Stark shift of thiazole-5-carbaldehyde at 15 kV/cm

Treat thiazole-5-carbaldehyde (SMILES O=Cc1cncs1), with the dihedral S–C–C–O near 0°, as a rigid rotor with principal axes a, b and c, ignoring nuclear spin and any torsion or inversion (whose tunnelling can average away a component of a real dipole). Its calculated dipole (B3LYP/def2-SVPD) is 1.78 D along the a axis and 0.59 D along the b axis. With no angular momentum about the field, a state is a function of the field's direction n = (x, y, z) in the frame (a, b, c). In GHz, with its rounded rotational constants, a coupling of 0.5034 per D·kV/cm and L = −i n×∇ on the unit sphere,

H = 5.19 L_x² + 1.87 L_y² + 1.38 L_z² − 13.4x − 4.5y.

Bound its lowest eigenvalue E, and how well 15 kV/cm orients the dipole. All claims are about this model, not about experiment.

Bounds, including derived ones and any figure marked "at least", are rounded outwards (lower ones down, upper ones up), and the field term's minimum is rounded down. Gaps and percentages come from the printed bounds.

The field term alone gives E ≥ −14.1355. To use the kinetic energy, take Barta's bound E ≥ min Hψ/ψ with ψ = exp(k·n). The linear part of this local energy is (3.25k_x − 13.4)x + (6.57k_y − 4.5)y, when k_z = 0, and the rest is −5.19(n×k)_x² − 1.87(n×k)_y² − 1.38(n×k)_z². Cancelling the linear part, with k ≈ (4.12, 0.685, 0), proves E ≥ −34.3, worse than before. The better choice k = (1.6, 0.37, 0) has

Hψ/ψ ≈ −8.2x − 2.0691y − 0.1889x² + 1.6339xy − 3.5328y² − 5.4977z².

Add 5.498(x² + y² + z² − 1), which is zero, and complete the squares:

5.309(x + 0.1539y − 0.7723)² + 1.839(y − 0.2194)² + 0.000289z² − 8.7528.

Done in exact fractions, this gives E ≥ −8.753.

From above, k = (1.96, 0.44, 0) has |⟨n⟩| = coth 2|k| − 1/(2|k|) = 0.751741, with |k| = 2.00878, and energy (0.751741/2.00878)(1.625·1.96² + 3.285·0.44² − 13.4·1.96 − 4.5·0.44). Hence E ≤ −7.995.

For a convergent ladder, keep the spherical harmonics up to J, and within the rest replace the field term by its minimum, about −14.1355. That lowers H and leaves only shell J + 1 coupled; higher shells lie above 1.38(J + 2)(J + 3) − 14.1355. At J = 0 the coupled levels solve E = −13.4²/[3(−10.89 − E)] − 4.5²/[3(−7.57 − E)], the rest of shell 1 lies at −7.08, and the bound is the least of all these.

J | lower | Ritz (upper) | gap/|E| | time
0 | −16 | 0 | 199% | 6 ms
1 | −10.7 | −6.5 | 52% | 5 ms
2 | −8.20 | −7.87 | 4.1% | 5 ms
3 | −8.032 | −8.020 | 0.15% | 6 ms
4 | −8.02807 | −8.02785 | 0.0027% | 7 ms
5 | −8.0280182 | −8.0280158 | 3.0×10⁻⁵% | 8 ms
6 | −8.0280178 | −8.0280177 | 1.2×10⁻⁶% | 10 ms

So the exponentials miss E by 9.0% from below and 0.41% from above, and the ladder passes them at J = 2 and J = 3. Second-order perturbation theory, −(13.4²/3.25 + 4.5²/6.57)/3 = −19.4, is too low by at least 11. Harmonic libration about the field, with quanta 6.246 and 7.898, gives half their sum less 14.1355, or −7.064, too high by at least 0.96. Taken alone, the dipole along a gives [−7.6480, −7.6479] and the dipole along b gives [−0.93758, −0.93757]; their sum is too low by at least 0.55.

E is concave in the field, and its slope against the relative field is −√(13.4² + 4.5²)⟨cos⟩, for the angle between dipole and field. At 14.85 and 15.15 kV/cm it is at least −7.92225 and −8.13397, against at most −8.02801 midway. So (−7.92225 + 8.02801)/0.01 ≤ √(13.4² + 4.5²)⟨cos⟩ ≤ (−8.02801 + 8.13397)/0.01, and for thiazole-5-carbaldehyde ⟨cos⟩ lies in [0.7481, 0.7497]. The last Ritz state has ⟨n⟩ = (0.734, 0.168, 0), uncertified, for a dipole along (0.948, 0.318, 0). The next eigenvalue of this H, 3.25 above E without a field, lies in [1.120471, 1.120473] by the last row's matrices, which is 9.14848 to 9.14850 above it.

Gaps and ratios use the printed bounds unless stated. Intermediate decimals and uncertified values are each rounded from full precision, but the libration estimate uses the printed ones. The comparisons with E use the table's best bounds, which are tighter than the worked exponentials'.